# Decoupling the two spins with squares of Cholesky vectors: one C–C π bond and two lone pairs of thioketene with its C1–H5 bond stretched to 1.85 Å

Thioketene (C₂H₂S, SMILES C=C=S, with its heavy atoms numbered from the left), with its C1–H5 bond stretched from 1.08 to 1.85 Å. Bond lengths in Å: C1–C2 1.29. We keep 6 electrons in 4 localized RHF/6-31G* orbitals, and freeze the other 24. Filled in the mean field: 1 = s(S), 2 = π(C1–C2), 3 = p(S). Empty: 4 = π*(C1–C2). The exchange integrals (pq|pq) listed below are rounded up, to keep the repulsion positive.

H = Σ h_pq E_pq + ½ Σ (pq|rs) (E_pq E_rs − δ_qr E_ps), where E_pq = a†_p↑ a_q↑ + a†_p↓ a_q↓. It is defined by these rounded integrals, in units of 10 millihartree, with h_pq = h_qp and (pq|rs) = (qp|rs) = (rs|pq). Any others are zero.
h11 = −250, h22 = −179, h33 = −212, h44 = −154, h23 = −13, h24 = 19, h34 = −8
(11|11) = 56, (11|22) = 20, (11|33) = 44, (11|44) = 24, (22|22) = 48, (22|33) = 24, (22|44) = 46, (33|33) = 44, (33|44) = 28, (44|44) = 48
(13|13) = 9, (14|14) = 2, (23|23) = 2, (24|24) = 13, (34|34) = 4
(11|23) = 1, (11|24) = −5, (11|34) = 8, (22|34) = −7, (33|23) = 2, (33|24) = −5, (33|34) = 5, (44|23) = 1, (44|24) = −2, (44|34) = −6
(13|14) = 3, (23|24) = −4, (24|34) = −1

Proved bounds are rounded outwards, and the gaps between them come from the printed numbers. Means, estimates and other approximate numbers below are rounded one at a time, so a list of them can miss its exact total in the last digit, and one that shows as zero may just be small. The bounds and gains that are used to compare choices come from unrounded coefficients, so a proof with rounded ones can differ from them. Choices that are combined are tuned again together, so their gains do not simply add.

The aim is to bound the lowest energy E of 6 electrons from below. Every level has a state with three electrons of each spin. One spin then has 4 states, against 16 for both together. So the plan is to pay for the repulsion between opposite spins with squares, and to solve what is left for each spin exactly.

## A trial state

H is small enough to diagonalize numerically, so we use the ground state and its energy to choose a short trial state, allowing up to seven configurations and 26 determinants in all. For an upper bound, mix these configurations, where |2↑↓2⟩ means a†_1↑ a†_1↓ a†_2↑ a†_3↓ a†_4↑ a†_4↓ acting on the vacuum, and so on:
φ1 = |2220⟩
φ2 = |2022⟩
φ3 = |2202⟩
φ4 = |2↑↓2⟩ − |2↓↑2⟩
The determinant |2220⟩ has the energy −2·250 − 2·179 − 2·212 + 56 + 48 + 44 + 4·20 + 4·44 + 4·24 − 2·9 − 2·2 = −804. By the Slater–Condon rules, the lower triangle of ⟨φi|H + 804|φj⟩ is
φ1: 0
φ2: 13, 74
φ3: 4, 2, 120
φ4: 2, −12, −16, 154
Take ψ = 100 φ1 − 17 φ2 − 3 φ3 − 3 φ4. Then ⟨ψ|H + 804|ψ⟩ = −25256 and ⟨ψ|ψ⟩ = 10316, so E ≤ −804 − 25256/10316 ≤ −806.44.

## The repulsion between the spins

For one spin, let δn1 be the occupation of orbital 1 less its value in φ1, let T12 = a†_1 a_2 + a†_2 a_1, and so on, and let X_pq be δn_p for p = q and T_pq for p < q. Then
H = −324 + H↑ + H↓ + C, with C = Σ (pq|rs) X_pq↑ X_rs↓.
Here H↑ has all the terms that act only on up electrons, along with the mean field of the down electrons in φ1, and likewise H↓. Eliminate δn4, since the δn add up to zero, and factorize C by Cholesky's method, each time taking the largest remaining diagonal element among the T that excite φ1. With the vectors rounded, and their weights lowered to keep the rest positive,
C = 12.9 L1↑ L1↓ + 3.8 L2↑ L2↓ + 1.9 L3↑ L3↓ + C′
L1 = T24 − 0.23 δn1 + 0.15 δn2 − 0.23 δn3 − 0.31 T23 − 0.08 T34
L2 = T34 + 3.51 δn1 − 0.22 δn2 + 2.75 δn3 − 0.08 T23 + 0.01 T24
L3 = T14 + 1.5 T13
Exact elimination shows that the matrix of C′ is positive too, so C′ is a sum of more such terms.

## The plain squares

The square (L↑ + L↓)² shows that L↑ L↓ ≥ −½ L↑² − ½ L↓². Using this for every term cancels the repulsion within each spin too, and leaves each spin the one-electron operator
F = −249.5 − 43.5 δn1 − 26.5 δn2 − 17.5 δn3 + 8.5 δn4 − 7.5 T23 + 5 T34
Its lowest eigenvalue, rounded down and checked in exact arithmetic, gives Onsager's bound, E ≥ −324 − 2·250.49 = −824.98, which is about 18.54 below the upper bound. In φ1, each T_ia from a filled to an empty orbital has ⟨T_ia²⟩ = 1, so these squares have the mean Σ (ia|ia) = 2 + 13 + 4 = 19.

## Squares that nearly vanish

Let A be the anti-Hermitian partner of L, with a†_i a_a − a†_a a_i in place of each such T_ia, and no other terms. Then L + A annihilates φ1. For any w > 0 and any y,
w |L↑ + y A↑ + L↓/4w|² = ½ L↑ L↓ + w |L↑ + y A↑|² + L↓²/16w,
where |B|² = B†B, and the same square with the spins exchanged pays for the other half. The plain square has w = ¼ and y = 0. With y near 1, a larger w lowers φ1 less, but lowers the state that L excites more. Suppose that L has the weight K, and that the state excited by its first T lies Δ above φ1 in F. If nothing else mattered, the best values would be w = √(Δ² + K²)/4K and y = Δ/√(Δ² + K²), and would raise the bound by K + Δ − √(Δ² + K²).

That estimate takes each vector alone, and ignores all other states and terms. The last column is what each really adds to those above it, with every w and y tuned (computed, not proved).

| vector | K | Δ | estimated w | estimated gain | computed gain |
| --- | --- | --- | --- | --- | --- |
| L1 | 12.9 | 35 | 0.7 | 10.60 | 6.79 |
| L2 | 3.8 | 26 | 1.7 | 3.52 | 6.49 |
| L3 | 1.9 | 52 | 6.8 | 1.87 | 2.17 |

Treat L1, L2 and L3, and keep the plain squares for the rest. Each spin is then left with the matrix F − Σ K (w |L + y A|² + L²/16w − ½ L²). Rounding can spoil the best w and y, so for a proof we tune them three times, with different safety margins, and keep the best rounded set.
Tuning gives (w, y) = (0.51, 0.83) for L1, (w, y) = (0.45, 1.21) for L2 and (w, y) = (0.94, 1.18) for L3. With one spin's occupations written in a row, the diagonal elements of its matrix are then about
1110: −242.7, 1101: −235.6, 1011: −231.9, 0111: −211.6
Its lowest eigenvector has a weight of about 0.56 on the mean field, and its lowest eigenvalue is at least −242.78. So E ≥ −324 − 2·242.78 = −809.56.

The lower bound is at most 3.12 below the upper bound. Evaluating each nonnegative part in ψ shows where that slack lies.

| part | slack |
| --- | --- |
| the squares for L1 | 0.57 |
| the squares for L2 | 1.09 |
| the squares for L3 | 0.37 |
| the plain squares for the rest of C | 0.53 |
| each spin's matrix, above its lowest eigenvalue | 0.55 |
| rounding of the total and of the rows above | 0.01 |

## Recentring

Each spin can now move away from the mean field without paying for the repulsion between the two spins' displacements. To make it pay, measure each X from a new centre x. Then
C = Σ (pq|rs) [(X↑ − x)_pq (X↓ − x)_rs + x_pq (X↑ + X↓ − x)_rs].
Treat the first term as before, with the same A, and give each spin its own linear term and half of the constant. The best centres are the means of the X in the lowest state, or mixture of states, that results.

In the present eigenvector, the largest means are about 0.44 for δn4, 0.66 for T24 and −0.74 for T34. A numerical search leads to the centres −0.05 for δn2, −0.03 for δn3, 0.08 for δn4, 0.08 for T23, 0.04 for T24 and −0.04 for T34.
Tuning gives (w, y) = (0.54, 0.88) for L1, (w, y) = (0.47, 1.01) for L2 and (w, y) = (0.94, 1.04) for L3. With one spin's occupations written in a row, the diagonal elements of its matrix are then about
1110: −242.5, 1101: −231.8, 1011: −234.3, 0111: −207.4
Its lowest eigenvector has a weight of about 1.00 on the mean field, and its lowest eigenvalue is at least −242.49. So E ≥ −324 − 2·242.49 = −808.98.

The lower bound is at most 2.54 below the upper bound. Evaluating each nonnegative part in ψ shows where that slack lies.

| part | slack |
| --- | --- |
| the squares for L1 | 0.40 |
| the squares for L2 | 1.01 |
| the squares for L3 | 0.27 |
| the plain squares for the rest of C | 0.54 |
| each spin's matrix, above its lowest eigenvalue | 0.31 |
| rounding of the total and of the rows above | 0.01 |

## Result

So −808.98 ≤ E ≤ −806.44 is proved for this Hamiltonian. The window is 2.54 wide (about 25 millihartree), against the 2.44 by which the upper bound lies below the mean-field determinant. Diagonalizing in floating point gives E ≈ −806.47, which isn't part of the proof.

# The same method for one C–O π bond and two lone pairs of acrolein with the three bonds at C3 each 40° out of plane

Acrolein (C₃H₄O, SMILES C=CC=O, with its heavy atoms numbered from the left), with the three bonds at C3 each 40° out of plane. Bond lengths in Å: C3–O 1.20. We keep 6 electrons in 4 localized RHF/6-31G orbitals, and freeze the other 24. Filled in the mean field: 1 = sp(O), 2 = π(C3–O), 3 = p(O). Empty: 4 = π*(C3–O). The exchange integrals (pq|pq) listed below are rounded up, to keep the repulsion positive.

H = Σ h_pq E_pq + ½ Σ (pq|rs) (E_pq E_rs − δ_qr E_ps), where E_pq = a†_p↑ a_q↑ + a†_p↓ a_q↓. It is defined by these rounded integrals, in units of 5 millihartree, with h_pq = h_qp and (pq|rs) = (qp|rs) = (rs|pq). Any others are zero.
h11 = −830, h22 = −631, h33 = −759, h44 = −556, h12 = 4, h14 = 4, h23 = 2, h24 = 149, h34 = −5
(11|11) = 177, (11|22) = 104, (11|33) = 149, (11|44) = 106, (22|22) = 103, (22|33) = 106, (22|44) = 106, (33|33) = 161, (33|44) = 106, (44|44) = 116
(12|12) = 11, (13|13) = 23, (14|14) = 13, (23|23) = 5, (24|24) = 35, (34|34) = 4
(11|12) = −1, (11|14) = −1, (11|24) = −42, (11|34) = 2, (22|12) = −1, (22|14) = −1, (22|23) = −1, (22|24) = −9, (33|12) = −1, (33|14) = −1, (33|24) = −36, (33|34) = 1, (44|14) = −2, (44|23) = −1, (44|24) = −3
(12|14) = −11, (13|34) = −1, (23|24) = −1, (23|34) = −4, (24|34) = −1

The aim is to bound the lowest energy E of 6 electrons from below. Every level has a state with three electrons of each spin. One spin then has 4 states, against 16 for both together.

## A trial state

H is small enough to diagonalize numerically, so we use the ground state and its energy to choose a short trial state, allowing up to seven configurations and 26 determinants in all. For an upper bound, mix these configurations, where |2↑2↓⟩ means a†_1↑ a†_1↓ a†_2↑ a†_3↑ a†_3↓ a†_4↓ acting on the vacuum, and so on:
φ1 = |2220⟩
φ2 = |2022⟩
φ3 = |0222⟩
φ4 = |2↑2↓⟩ − |2↓2↑⟩
The determinant |2220⟩ has the energy −2·830 − 2·631 − 2·759 + 177 + 103 + 161 + 4·104 + 4·149 + 4·106 − 2·11 − 2·23 − 2·5 = −2641. By the Slater–Condon rules, the lower triangle of ⟨φi|H + 2641|φj⟩ is
φ1: 0
φ2: 35, 169
φ3: 13, 11, 313
φ4: −2, 10, 22, 232
Take ψ = 50 φ1 − 10 φ2 − 2 φ3 + φ4. Then ⟨ψ|H + 2641|ψ⟩ = −19264 and ⟨ψ|ψ⟩ = 2606, so E ≤ −2641 − 19264/2606 ≤ −2648.39.

## The repulsion between the spins

For one spin, let δn1 be the occupation of orbital 1 less its value in φ1, let T12 = a†_1 a_2 + a†_2 a_1, and so on, and let X_pq be δn_p for p = q and T_pq for p < q. Then
H = −1159 + H↑ + H↓ + C, with C = Σ (pq|rs) X_pq↑ X_rs↓.
Eliminate δn4, since the δn add up to zero, and factorize C by Cholesky's method, each time taking the largest remaining diagonal element among the T that excite φ1. With the vectors rounded, and their weights lowered to keep the rest positive,
C = 34.8 L1↑ L1↓ + 12.9 L2↑ L2↓ + 3.9 L3↑ L3↓ + C′
L1 = T24 − 1.11 δn1 − 0.17 δn2 − 0.94 δn3 − 0.03 T23 − 0.03 T34
L2 = T14 + 0.08 δn1 + 0.08 δn2 + 0.08 δn3 − 0.85 T12
L3 = T34 + 0.21 δn1 − 0.04 δn2 − 0.25 T13 − 1.02 T23 + 0.01 T24
Exact elimination shows that the matrix of C′ is positive too, so C′ is a sum of more such terms.

## The plain squares

The square (L↑ + L↓)² shows that L↑ L↓ ≥ −½ L↑² − ½ L↓². Using this for every term cancels the repulsion within each spin too, and leaves each spin the one-electron operator
F = −767 − 82 δn1 − 82 δn2 − 23.5 δn3 − 4 δn4 − T12 + T23 − 11.5 T24 + T34
Its lowest eigenvalue, rounded down and checked in exact arithmetic, gives Onsager's bound, E ≥ −1159 − 2·768.7 = −2696.4, which is about 48.01 below the upper bound. In φ1, each T_ia from a filled to an empty orbital has ⟨T_ia²⟩ = 1, so these squares have the mean Σ (ia|ia) = 13 + 35 + 4 = 52.

## Squares that nearly vanish

The last column is what each really adds to those above it, with every w and y tuned (computed, not proved).

| vector | K | Δ | estimated w | estimated gain | computed gain |
| --- | --- | --- | --- | --- | --- |
| L1 | 34.8 | 78 | 0.6 | 27.39 | 20.84 |
| L2 | 12.9 | 78 | 1.5 | 11.84 | 14.50 |
| L3 | 3.9 | 19.5 | 1.3 | 3.51 | 0.35 |

Treat L1 and L2, and keep the plain squares for the rest.
Tuning gives (w, y) = (0.4, 0.94) for L1 and (w, y) = (1, 1.13) for L2. With one spin's occupations written in a row, the diagonal elements of its matrix are then about
1110: −749.7, 1101: −749.3, 1011: −734.8, 0111: −749.6
Its lowest eigenvector has a weight of about 0.70 on the mean field, and its lowest eigenvalue is at least −751.03. So E ≥ −1159 − 2·751.03 = −2661.06.

The lower bound is at most 12.67 below the upper bound.

| part | slack |
| --- | --- |
| the squares for L1 | 1.89 |
| the squares for L2 | 2.03 |
| the plain squares for the rest of C | 5.04 |
| each spin's matrix, above its lowest eigenvalue | 3.70 |
| rounding of the total and of the rows above | 0.01 |

## Recentring

Each spin can now move away from the mean field without paying for the repulsion between the two spins' displacements. To make it pay, measure each X from a new centre x.

In the present eigenvector, the largest means are about 0.30 for δn4, 0.28 for T24 and −0.86 for T34. With every vector treated, and the centres tuned to suit, going back to the plain square would lose about 2.51 for L3 (computed, not proved). So treat L3 too. For that choice, a numerical search leads to the centres −0.04 for δn2, −0.08 for δn3, 0.12 for δn4, 0.02 for T12, 0.01 for T13, 0.03 for T14, −0.07 for T23, −0.04 for T24 and −0.17 for T34.
Tuning gives (w, y) = (0.52, 0.91) for L1, (w, y) = (1.04, 0.98) for L2 and (w, y) = (0.42, 0.79) for L3. With one spin's occupations written in a row, the diagonal elements of its matrix are then about
1110: −747.4, 1101: −747.0, 1011: −746.5, 0111: −740.7
Its lowest eigenvector has a weight of about 0.93 on the mean field, and its lowest eigenvalue is at least −747.38. So E ≥ −1159 − 2·747.38 = −2653.76.

The lower bound is at most 5.37 below the upper bound.

| part | slack |
| --- | --- |
| the squares for L1 | 0.53 |
| the squares for L2 | 1.67 |
| the squares for L3 | 1.58 |
| the plain squares for the rest of C | 1.45 |
| each spin's matrix, above its lowest eigenvalue | 0.14 |

## Result

So −2653.76 ≤ E ≤ −2648.39 is proved for this Hamiltonian. The window is 5.37 wide (about 27 millihartree), against the 7.39 by which the upper bound lies below the mean-field determinant. Diagonalizing in floating point gives E ≈ −2648.48, which isn't part of the proof.

# The same method for one O–H σ bond and three lone pairs of glyoxylic acid with its O5–H7 bond stretched to 1.10 Å

Glyoxylic acid (C₂H₂O₃, SMILES O=CC(=O)O, with its heavy atoms numbered from the left), with its O5–H7 bond stretched from 0.97 to 1.10 Å. It lies in the xy plane. We keep 8 electrons in 5 localized RHF/6-31G* orbitals, and freeze the other 30. Filled in the mean field: 1 = σ(O5–H7), 2 = sp(O5), 3 = pz(O5), 4 = p(O4). Empty: 5 = σ*(O5–H7). The exchange integrals (pq|pq) listed below are rounded up, to keep the repulsion positive.

H = Σ h_pq E_pq + ½ Σ (pq|rs) (E_pq E_rs − δ_qr E_ps), where E_pq = a†_p↑ a_q↑ + a†_p↓ a_q↓. It is defined by these rounded integrals, in units of 10 millihartree, with h_pq = h_qp and (pq|rs) = (qp|rs) = (rs|pq). Any others are zero.
h11 = −449, h22 = −457, h33 = −426, h44 = −270, h55 = −323, h12 = −28, h14 = −1, h15 = −74, h25 = −4, h45 = −3
(11|11) = 79, (11|22) = 59, (11|33) = 61, (11|44) = 24, (11|55) = 67, (22|22) = 89, (22|33) = 68, (22|44) = 22, (22|55) = 51, (33|33) = 72, (33|44) = 25, (33|55) = 51, (44|44) = 74, (44|55) = 23, (55|55) = 66
(12|12) = 4, (13|13) = 5, (14|14) = 1, (15|15) = 18, (23|23) = 9, (24|24) = 1, (25|25) = 4, (35|35) = 2, (45|45) = 1
(11|12) = 4, (11|14) = 1, (11|15) = 10, (11|25) = 4, (11|45) = 2, (22|12) = 3, (22|15) = 18, (22|24) = −1, (22|25) = −1, (33|12) = 2, (33|14) = 1, (33|15) = 16, (33|45) = 1, (44|12) = −1, (44|14) = 1, (44|15) = 1, (44|45) = −2, (55|12) = 2, (55|25) = 4, (55|45) = 1
(12|15) = 2, (12|25) = 3, (13|23) = 3, (13|35) = 3, (14|15) = 1, (15|25) = −1, (23|35) = 1

The aim is to bound the lowest energy E of 8 electrons from below. Every level has a state with four electrons of each spin. One spin then has 5 states, against 25 for both together.

## A trial state

H is small enough to diagonalize numerically, so we use the ground state and its energy to choose a short trial state, allowing up to seven configurations and 26 determinants in all. For an upper bound, mix these configurations, where |↑↓222⟩ means a†_1↑ a†_2↓ a†_3↑ a†_3↓ a†_4↑ a†_4↓ a†_5↑ a†_5↓ acting on the vacuum, and so on:
φ1 = |22220⟩
φ2 = |02222⟩
φ3 = |↑↓222⟩ − |↓↑222⟩
φ4 = |20222⟩
The determinant |22220⟩ has the energy −2·449 − 2·457 − 2·426 − 2·270 + 79 + 89 + 72 + 74 + 4·59 + 4·61 + 4·24 + 4·68 + 4·22 + 4·25 − 2·4 − 2·5 − 2·1 − 2·9 − 2·1 = −1894. By the Slater–Condon rules, the lower triangle of ⟨φi|H + 1894|φj⟩ is
φ1: 0
φ2: 18, 169
φ3: 2, −42, 326
φ4: 4, 4, −40, 199
Take ψ = 100 φ1 − 11 φ2 − 2 φ3 − 2 φ4. Then ⟨ψ|H + 1894|ψ⟩ = −21443 and ⟨ψ|ψ⟩ = 10133, so E ≤ −1894 − 21443/10133 ≤ −1896.11.

## The repulsion between the spins

For one spin, let δn1 be the occupation of orbital 1 less its value in φ1, let T12 = a†_1 a_2 + a†_2 a_1, and so on, and let X_pq be δn_p for p = q and T_pq for p < q. Then
H = −832 + H↑ + H↓ + C, with C = Σ (pq|rs) X_pq↑ X_rs↓.
Eliminate δn5, since the δn add up to zero, and factorize C by Cholesky's method, each time taking the largest remaining diagonal element among the T that excite φ1. With the vectors rounded, and their weights lowered to keep the rest positive,
C = 17.8 L1↑ L1↓ + 3.9 L2↑ L2↓ + 1.9 L3↑ L3↓ + 0.9 L4↑ L4↓ + C′
L1 = T15 + 0.56 δn1 + δn2 + 0.89 δn3 + 0.06 δn4 + 0.11 T12 + 0.06 T14 − 0.06 T25
L2 = T25 + 0.15 δn1 − δn2 − 0.77 δn3 − δn4 + 0.79 T12 + 0.02 T14 + 0.02 T15
L3 = T35 + 1.5 T13 + 0.5 T23
L4 = T45 + δn1 − δn2 − 3 δn4
Exact elimination shows that the matrix of C′ is positive too, so C′ is a sum of more such terms.

## The plain squares

The square (L↑ + L↓)² shows that L↑ L↓ ≥ −½ L↑² − ½ L↓². Using this for every term cancels the repulsion within each spin too, and leaves each spin the one-electron operator
F = −543.5 − 56.5 δn1 − 34.5 δn2 − 18 δn3 − 18.5 δn4 + 15.5 δn5 − 16.5 T12 + 4 T14 + 8 T15 − 1.5 T24 − T25 − T45
Its lowest eigenvalue, rounded down and checked in exact arithmetic, gives Onsager's bound, E ≥ −832 − 2·544.55 = −1921.1, which is about 24.99 below the upper bound. In φ1, each T_ia from a filled to an empty orbital has ⟨T_ia²⟩ = 1, so these squares have the mean Σ (ia|ia) = 18 + 4 + 2 + 1 = 25.

## Squares that nearly vanish

The last column is what each really adds to those above it, with every w and y tuned (computed, not proved).

| vector | K | Δ | estimated w | estimated gain | computed gain |
| --- | --- | --- | --- | --- | --- |
| L1 | 17.8 | 72 | 1.0 | 15.63 | 14.04 |
| L2 | 3.9 | 50 | 3.2 | 3.75 | 4.78 |
| L3 | 1.9 | 33.5 | 4.4 | 1.85 | 2.32 |
| L4 | 0.9 | 34 | 9.4 | 0.89 | 0.69 |

Treat L1, L2, L3 and L4, and keep the plain squares for the rest.
Tuning gives (w, y) = (0.63, 1) for L1, (w, y) = (0.76, 1.19) for L2, (w, y) = (1.64, 1.16) for L3 and (w, y) = (0.84, 0.93) for L4. With one spin's occupations written in a row, the diagonal elements of its matrix are then about
11110: −533.6, 11101: −516.7, 11011: −533.3, 10111: −513.5, 01111: −516.8
Its lowest eigenvector has a weight of about 1.00 on the mean field, and its lowest eigenvalue is at least −533.66. So E ≥ −832 − 2·533.66 = −1899.32.

The lower bound is at most 3.21 below the upper bound.

| part | slack |
| --- | --- |
| the squares for L1 | 0.90 |
| the squares for L2 | 0.82 |
| the squares for L3 | 0.45 |
| the squares for L4 | 0.17 |
| the plain squares for the rest of C | 0.55 |
| each spin's matrix, above its lowest eigenvalue | 0.31 |
| rounding of the total and of the rows above | 0.01 |

## Recentring

Each spin can now move away from the mean field without paying for the repulsion between the two spins' displacements. To make it pay, measure each X from a new centre x.

In the present eigenvector, the largest means are about −0.03 for T15, 0.01 for T25 and 0.04 for T45. A numerical search leads to the centres −0.03 for δn1, −0.01 for δn2, 0.04 for δn5, 0.04 for T12, −0.02 for T14, −0.01 for T15, 0.01 for T24, −0.01 for T25 and 0.02 for T45.
Tuning gives (w, y) = (0.72, 0.95) for L1, (w, y) = (0.74, 0.98) for L2, (w, y) = (1.42, 1.01) for L3 and (w, y) = (0.95, 1.02) for L4. With one spin's occupations written in a row, the diagonal elements of its matrix are then about
11110: −533.3, 11101: −517.4, 11011: −527.9, 10111: −509.7, 01111: −519.1
Its lowest eigenvector has a weight of about 0.55 on the mean field, and its lowest eigenvalue is at least −533.33. So E ≥ −832 − 2·533.33 = −1898.66.

The lower bound is at most 2.55 below the upper bound.

| part | slack |
| --- | --- |
| the squares for L1 | 0.66 |
| the squares for L2 | 0.62 |
| the squares for L3 | 0.30 |
| the squares for L4 | 0.15 |
| the plain squares for the rest of C | 0.56 |
| each spin's matrix, above its lowest eigenvalue | 0.25 |
| rounding of the total and of the rows above | 0.01 |

## Result

So −1898.66 ≤ E ≤ −1896.11 is proved for this Hamiltonian. The window is 2.55 wide (about 26 millihartree), against the 2.11 by which the upper bound lies below the mean-field determinant. Diagonalizing in floating point gives E ≈ −1896.17, which isn't part of the proof.